A renormalized lower bound for a spin-½ chain with XIZ, YY and X terms

Each site n ∈ ℤ has a spin ½, with Pauli matrices Xₙ, Yₙ, Zₙ, and

H = Σₙ [XₙZₙ₊₂ − YₙYₙ₊₁ − 0.75 Xₙ].

Bound the ground-state energy per site, e, by consistent marginals that a matrix-product tensor compresses.

Bounds are rounded outwards (lower ones down, upper ones up). Gaps come from the printed numbers.

Take the matrix-product state with A(↑) = [[5, −4], [4, 3]] and A(↓) = [[9, 2], [−2, 5]]. On the entries 11, 12, 22 of a symmetric M, its transfer map M → ΣAMAᵀ is [[106, −4, 20], [2, 40, −2], [20, 4, 34]], with leading eigenvalue 75 + 3√145 ≈ 111.12. Contracting with the left and right fixed points [[0.793, −0.017], [−0.017, 0.207]] and [[0.793, 0.017], [0.017, 0.207]] (shown rounded) gives ⟨XₙZₙ₊₂⟩ = −0.3645, ⟨YₙYₙ₊₁⟩ = 0.4234 and ⟨Xₙ⟩ = 0.6898, so e ≤ −1.3052. Bond dimension χ = 48 gives e ≤ −1.35842. The best product state found has −1.18750, which puts the correlation energy at about 0.17092. Gaps to −1.35842, in brackets below, are fractions of that.

Minimizing the energy over density matrices of a window whose left and right marginals agree gives e ≥ −1.598 on 3 sites (140%), −1.560 on 4 (118%), −1.393 on 5 (20%), −1.376 on 6 (10%) and −1.374 on 7 (9.1%), the last in 3 s.

Beyond six sites, keep only ω = (1⊗W⊗1)ρ(1⊗W⊗1)ᵀ, of side 4χ², where W sends the inner spins to the product of their matrices: ↑↑ → [[9, −32], [32, −7]], ↑↓ → [[53, −10], [30, 23]], ↓↑ → [[53, −30], [10, 23]], ↓↓ → [[77, 28], [−28, 21]], and so on. If R and L multiply in one more spin's matrix on the right and on the left, the next length's ω′ ⪰ 0 has tr_right ω′ = (1⊗R)ω(1⊗R)ᵀ and tr_left ω′ = (L⊗1)ω(L⊗1)ᵀ. The true state meets all these conditions whatever the tensor, so each entry below is a lower bound on e. A column ends when it stalls, closes the gap or grows costly.

sites | side of ρ | the tensor above | a χ = 3 tensor with energy −1.345 | a χ = 4 tensor with energy −1.3559
8 | 256 | −1.373 (8.5%), 0.3 s | −1.3684 (5.8%), 0.6 s | −1.3684 (5.8%), 3 s
12 | 4096 | −1.369 (6.2%), 0.5 s | −1.3616 (1.9%), 2 s | −1.3606 (1.3%), 12 s
16 | 65536 | −1.3681 (5.7%), 0.7 s | −1.3606 (1.3%), 3 s | −1.35938 (0.56%), 22 s
24 | 2²⁴ | −1.3678 (5.5%), 1 s | −1.3604 (1.2%), 5 s | −1.35904 (0.36%), 45 s
32 | 2³² | −1.3677 (5.4%), 1 s | −1.3604 (1.2%), 9 s | not run

Compression leaves a gap of 0.00062 at best in this table, 25 times smaller than the 0.01558 of seven full sites. A random χ = 2 tensor gives −1.375 (9.7%) on 12 sites. Altogether −1.35904 ≤ e ≤ −1.35842. The lower bound comes from the table's entry for 24 sites and χ = 4, and the upper from the state with χ = 48, by separate certificates that are not printed.

uncertified mean | optimum on 24 sites, χ = 4 | a trial state of large χ
XₙZₙ₊₂ | −0.4296 | −0.4292
YₙYₙ₊₁ | 0.4769 | 0.4738
Xₙ | 0.6034 | 0.6071